Three particles on a line with contact forces, of masses 2, 1 and 2

In the 1D continuum (ħ = 1), three particles with masses 2, 1 and 2 have
H = p₁²/4 + p₂²/2 + p₃²/4 − 6δ(x₁₂) − δ(x₁₃) − 2δ(x₂₃).
E is the bottom of the spectrum at zero total momentum, with no exchange symmetry imposed. Here xᵢⱼ = xᵢ − xⱼ.

Final and intermediate bounds are rounded outwards (lower ones down, upper ones up). Percentage gaps come from the printed bounds.

1. Pairs. If the momentum k is conjugate to a separation x, the lowest level of ak² − gδ(x) is −g²/(4a). A sum of such terms is at least the sum of their minima, and repulsions can be dropped. If each particle splits its kinetic energy equally among its pairs, they get a = 3/8, 1/4, 3/8, and E ≥ −(36/(3/8) + 1/(1/4) + 4/(3/8))/4 = −83/3 ≥ −27.67.

2. Better shares. Each of these momenta is conjugate to its pair's separation, and is squared using p₁ + p₂ + p₃ = 0:
k₁₂ = 0.4p₁ − 0.6p₂, k₁₂² = 0.4p₁² + 0.6p₂² − 0.24p₃²
k₁₃ = p₁/5 − 0.8p₃, k₁₃² = p₁²/5 − 0.16p₂² + 0.8p₃²
k₂₃ = p₂/4 − 3p₃/4, k₂₃² = −3p₁²/16 + p₂²/4 + 3p₃²/4
The kinetic energy is at least 0.719k₁₂² + 0.17k₁₃² + 0.382k₂₃², term by term:
p₁²: 0.4·0.719 + 0.2·0.17 − (3/16)·0.382 ≤ 1/4
p₂²: 0.6·0.719 − 0.16·0.17 + (1/4)·0.382 ≤ 1/2
p₃²: −0.24·0.719 + 0.8·0.17 + (3/4)·0.382 ≤ 1/4
So E ≥ −(36/0.719 + 1/0.17 + 4/0.382)/4 ≥ −16.61.

3. Local energy. The kinks of ψ = exp(−(1/3)(12|x₁₂| + 3|x₁₃| + 4|x₂₃|)) cancel every δ. With the particles in a given order, ψ decays along each gap at a rate that sums the coefficients across it. Let Q = Σ (change of rate at a particle)²/(its mass). With rates in units of 1/3, Hψ/ψ = −(1/18)Q. Up to symmetry the orders are
123: rates 15, 7; Q = 15²/2 + 8² + 7²/2 = 201
132: rates 15, 16; Q = 15²/2 + 1²/2 + 16² = 369
213: rates 16, 7; Q = 16² + 9²/2 + 7²/2 = 321
By Barta's inequality the worst order, 132, gives E ≥ −(1/18)·369 = −20.5.

4. The same ψ as a trial state. An order's weight is its relative multiplicity (1 unless marked) over the product of its rates:
Σ weights = 1/105 + 1/240 + 1/112 = 19/840 ≤ 0.022620,
Σ weights·Q = 201/105 + 369/240 + 321/112 = 1769/280 ≥ 6.3178,
so E ≤ −(1/18)·6.3178/0.022620 ≤ −15.51.

Result: −16.61 ≤ E ≤ −15.51. Relative to the trial state's total binding, 15.51, the gaps are 78.4% (equal shares), 7.1% (tuned shares) and 32.2% (local energy). Orders equivalent to 132 hold 18.4% of ψ², and those equivalent to 123, with the largest weight, hold 42.1%.

The same argument bounds each pair of fragments. Their largest Q add up to one of these values, each shown for one split:
23 and 1: 4² + 4²/2 = 24
13 and 2: 3²/2 + 3²/2 = 9
12 and 3: 12²/2 + 12² = 216
So the break-up threshold is at least −(1/18)·216 = −12, and the cluster is bound by at least 3.51.

Second case. Three particles with masses 2, 1 and 2 have
H = p₁²/4 + p₂²/2 + p₃²/4 − δ(x₁₂) − 3δ(x₁₃) − δ(x₂₃).

1. Pairs. If each particle splits its kinetic energy equally among its pairs, they get a = 3/8, 1/4, 3/8, and E ≥ −(2/(3/8) + 9/(1/4))/4 = −31/3 ≥ −10.334.

2. Better shares. Each of these momenta is conjugate to its pair's separation, and is squared using p₁ + p₂ + p₃ = 0:
k₁₂ = p₁/8 − 7p₂/8, k₁₂² = p₁²/8 + 7p₂²/8 − 7p₃²/64
k₁₃ = p₁/2 − p₃/2, k₁₃² = p₁²/2 − p₂²/4 + p₃²/2
k₂₃ = 7p₂/8 − p₃/8, k₂₃² = −7p₁²/64 + 7p₂²/8 + p₃²/8
The kinetic energy is at least 16k₁₂²/45 + 22k₁₃²/45 + 16k₂₃²/45, term by term:
p₁²: (1/8)(16/45) + (1/2)(22/45) − (7/64)(16/45) = 1/4
p₂²: (7/8)(16/45) − (1/4)(22/45) + (7/8)(16/45) = 1/2
p₃²: −(7/64)(16/45) + (1/2)(22/45) + (1/8)(16/45) = 1/4
So E ≥ −(2/(16/45) + 9/(22/45))/4 = −2115/352 ≥ −6.009.

3. Local energy. The kinks of ψ = exp(−(1/3)(2|x₁₂| + 9|x₁₃| + 2|x₂₃|)) cancel every δ. With rates in units of 1/3, Hψ/ψ = −(1/18)Q. Up to symmetry, with relative multiplicities marked ×, the orders are
123: rates 11, 11; Q = 11²/2 + 11²/2 = 121
132 (×2): rates 11, 4; Q = 11²/2 + 7²/2 + 4² = 101
By Barta's inequality the worst order, 123, gives E ≥ −(1/18)·121 = −121/18 ≥ −6.723.

4. The same ψ as a trial state.
Σ weights = 1/121 + 2/44 = 13/242 ≤ 0.053720,
Σ weights·Q = 121/121 + 202/44 = 123/22 ≥ 5.5909,
so E ≤ −(1/18)·5.5909/0.053720 ≤ −5.781.

Result: −6.009 ≤ E ≤ −5.781. Relative to the trial state's total binding, 5.781, the gaps are 78.8% (equal shares), 3.9% (tuned shares) and 16.3% (local energy). Orders equivalent to 123 hold 15.4% of ψ², and those equivalent to 132, with the largest weight, hold 84.6%.

The same argument bounds each pair of fragments. Their largest Q add up to one of these values, each shown for one split:
23 and 1: 2² + 2²/2 = 6
13 and 2: 9²/2 + 9²/2 = 81
So the break-up threshold is at least −(1/18)·81 = −4.5, and the cluster is bound by at least 1.281.

Third case. Three particles with masses 2, 2 and 1 have
H = p₁²/4 + p₂²/4 + p₃²/2 − 3δ(x₁₂) − 6δ(x₁₃) − δ(x₂₃).

1. Pairs. If each particle splits its kinetic energy equally among its pairs, they get a = 1/4, 3/8, 3/8, and E ≥ −(9/(1/4) + 36/(3/8) + 1/(3/8))/4 = −101/3 ≥ −33.67.

2. Better shares. Each of these momenta is conjugate to its pair's separation, and is squared using p₁ + p₂ + p₃ = 0:
k₁₂ = p₁/4 − 3p₂/4, k₁₂² = p₁²/4 + 3p₂²/4 − 3p₃²/16
k₁₃ = 0.27p₁ − 0.73p₃, k₁₃² = 0.27p₁² − 0.1971p₂² + 0.73p₃²
k₂₃ = 0.6p₂ − 0.4p₃, k₂₃² = −0.24p₁² + 0.6p₂² + 0.4p₃²
The kinetic energy is at least 0.392k₁₂² + 0.7k₁₃² + 0.156k₂₃², term by term:
p₁²: (1/4)·0.392 + 0.27·0.7 − 0.24·0.156 ≤ 1/4
p₂²: (3/4)·0.392 − 0.1971·0.7 + 0.6·0.156 ≤ 1/4
p₃²: −(3/16)·0.392 + 0.73·0.7 + 0.4·0.156 ≤ 1/2
So E ≥ −(9/0.392 + 36/0.7 + 1/0.156)/4 ≥ −20.20.

3. Local energy. The kinks of ψ = exp(−(1/3)(9|x₁₂| + 12|x₁₃| + 2|x₂₃|)) cancel every δ. With rates in units of 1/3, Hψ/ψ = −(1/18)Q. Up to symmetry the orders are
123: rates 21, 14; Q = 21²/2 + 7²/2 + 14² = 441
132: rates 21, 11; Q = 21²/2 + 10² + 11²/2 = 381
213: rates 11, 14; Q = 11²/2 + 3²/2 + 14² = 261
By Barta's inequality the worst order, 123, gives E ≥ −(1/18)·441 = −24.5.

4. The same ψ as a trial state.
Σ weights = 1/294 + 1/231 + 1/154 = 23/1617 ≤ 0.014224,
Σ weights·Q = 441/294 + 381/231 + 261/154 = 373/77 ≥ 4.8441,
so E ≤ −(1/18)·4.8441/0.014224 ≤ −18.91.

Result: −20.20 ≤ E ≤ −18.91. Relative to the trial state's total binding, 18.91, the gaps are 78.1% (equal shares), 6.8% (tuned shares) and 29.6% (local energy). Orders equivalent to 123 hold 23.9% of ψ², and those equivalent to 213, with the largest weight, hold 45.7%.

The same argument bounds each pair of fragments. Their largest Q add up to one of these values, each shown for one split:
23 and 1: 2²/2 + 2² = 6
13 and 2: 12²/2 + 12² = 216
12 and 3: 9²/2 + 9²/2 = 81
So the break-up threshold is at least −(1/18)·216 = −12, and the cluster is bound by at least 6.91.